A dilute three-dimensional Bose gas with four repulsive steps

Spinless bosons fill space, with ħ = mass = 1 and a pair potential v(r) that is 36 up to r = 0.2, 25 up to r = 0.7, 9 up to r = 0.8, 1 up to r = 1 and 0 beyond. We bound the ground-state energy per particle, e, in the thermodynamic limit, at the densities n = 0.00005, n = 10⁻⁷, n = 2×10⁻¹² and n = 10⁻¹⁵.

Bounds on e are rounded outwards (lower ones down, upper ones up), and the gaps between them come from the printed numbers. Each k² is rounded down.

Solve ∇²f = vf outwards, with sinh(κr)/r and cosh(κr)/r, κ = √v: κ = 6 gives f′/f = 2.197 at r = 0.2, κ = 5 gives f′/f = 3.584 at r = 0.7, κ = 3 gives f′/f = 2.709 at r = 0.8 and κ = 1 gives f′/f = 1.333 at r = 1. Matching 1 − a/r gives the scattering length a = 1.333/2.333 = 0.5714. Energies marked * are in units of the dilute limit, 2πna. The mean field would give e* ≤ 6.226.

Dyson's lemma. If −∇²f + vf = k²f has f > 0 and f′ ≥ 0 up to R, then integrating along rays in the other particles' Voronoi cells gives H ≥ k²X/2, where X counts the particles with a neighbour within R. The others form a packing, so their share is at most √2/(nR³) (Hales), and e ≥ k²(1 − share)/2.

From above, take such an f with f′(b) just above 0, scaled to 1 from b on. Its product over pairs has e = (n/2)∫g(v − ½∇²ln f) (Jackson–Feenberg). The bracket is nonnegative, and as f ≤ 1 the pair distribution obeys g ≤ f²/(1 − h)², with h = n∫(1 − f²). So e ≤ e₂/(1 − h)², where e₂ = (n/2)∫(f′² + vf²).

Quantity | n = 0.00005 | n = 10⁻⁷ | n = 2×10⁻¹² | n = 10⁻¹⁵
na³ | 9.33×10⁻⁶ | 1.87×10⁻⁸ | 3.73×10⁻¹³ | 1.87×10⁻¹⁶
R | 38 | 310 | 12000 | 150000
k² | 0.0000321 | 5.77×10⁻⁸ | 9.92×10⁻¹³ | 5.07×10⁻¹⁶
packed share | 0.515 | 0.4747 | 0.409 | 0.419
e* ≥ | 0.0433 | 0.0422 | 0.0408 | 0.0410
b | 15 | 100 | 4000 | 50000
h | 0.01649 | 0.00144 | 0.0000461 | 3.59×10⁻⁶
e₂* | 1.04755 | 1.0069 | 1.0002 | 1.0000
e* ≤ | 1.0830 | 1.0099 | 1.0003 | 1.0001

Cells (Lieb–Yngvason). In Neumann cells of side ℓ, keep a share η of the kinetic energy, with gap Δ = ηπ²/(2ℓ²), and turn the rest into UX, with U = (1 − η)k²/2. In the constant state |0⟩ of p particles, let q be the chance that a pair is within R, and q₀ ≤ 1 its value without walls. Then ⟨X⟩ ≥ x = p(q/q₀)(1 − (1 − q₀)^(p−1)), and counting pairs gives ⟨X²⟩/⟨X⟩ ≤ w = min(p, p(p − 1)q[2 + (p − 2)(4q₀ + (p − 3)q)]/x). Since X ≥ X|0⟩⟨0|X/⟨X⟩, the cell's energy Eₚ is at least the smaller root of E² − (Δ + Uw)E + ΔUx, and E₁ = 0. If Eₚ ≥ μp − c up to a p at which Eₚ ≥ μp, superadditivity extends that to all p, and e ≥ μ − c/(nℓ³). The tables show a few p, and their x, w and Eₚ* use unrounded inputs.

n = 0.00005: ℓ = 35, R = 15, k² = 0.000544 and η = 0.29 give Δ* = 6.51, U* = 1.08 and q = 0.1929. Take μ* = 0.3203.
p | 2 | 4 | 6
x | 0.3857 | 1.635 | 3.035
w | 2.000 | 4.000 | 6.000
Eₚ* | 0.3240 | 1.190 | 1.925
Eₚ* − μ*p | −0.3166 | −0.0912 | 0.0032
The worst of all p ≤ 6 is p = 1, so e* ≥ 0.3203 − 0.3203/2.14375, which certifies 0.170.

n = 10⁻⁷: ℓ = 340, R = 87, k² = 0.00000263 and η = 0.24 give Δ* = 28.5, U* = 2.78 and q = 0.05169. Take μ* = 0.6128.
p | 2 | 3 | 10 | 17
x | 0.1034 | 0.2992 | 3.539 | 8.612
w | 2.000 | 2.364 | 9.386 | 17.00
Eₚ* | 0.2425 | 0.6905 | 5.746 | 10.46
Eₚ* − μ*p | −0.9831 | −1.1479 | −0.382 | 0.0424
The worst of all p ≤ 17 is p = 3, so e* ≥ 0.6128 − 1.1479/3.9304, which certifies 0.320.

n = 2×10⁻¹²: ℓ = 21000, R = 2300, k² = 1.4×10⁻¹⁰ and η = 0.12 give Δ* = 187, U* = 8.58 and q = 0.004850. Take μ* = 1.237.
p | 2 | 9 | 19 | 37 | 55
x | 0.009700 | 0.3426 | 1.583 | 5.875 | 12.49
w | 2.000 | 2.404 | 3.869 | 9.393 | 19.07
Eₚ* | 0.07625 | 2.681 | 12.21 | 41.73 | 71.91
Eₚ* − μ*p | −2.39775 | −8.452 | −11.293 | −4.039 | 3.875
The worst of all p ≤ 55 is p = 19, so e* ≥ 1.237 − 11.293/18.522, which certifies 0.627.

n = 10⁻¹⁵: ℓ = 350000, R = 24000, k² = 1.24×10⁻¹³ and η = 0.062 give Δ* = 696, U* = 16.2 and q = 0.001249. Take μ* = 1.549.
p | 2 | 21 | 43 | 102 | 160
x | 0.002498 | 0.5178 | 2.194 | 12.03 | 28.61
w | 2.000 | 2.562 | 4.389 | 15.93 | 37.57
Eₚ* | 0.03866 | 8.002 | 33.73 | 173.9 | 331.3
Eₚ* − μ*p | −3.05934 | −24.527 | −32.877 | 15.902 | 83.46
The worst of all p ≤ 160 is p = 43, so e* ≥ 1.549 − 32.877/42.875, which certifies 0.782.

Result | n = 0.00005 | n = 10⁻⁷ | n = 2×10⁻¹² | n = 10⁻¹⁵
e* ≥, cells reoptimized for Temple's Ux(Δ − Uw)/(Δ − Ux) | 0.150 | 0.285 | 0.617 | 0.779
best gap/upper bound | 84% | 68% | 37% | 22%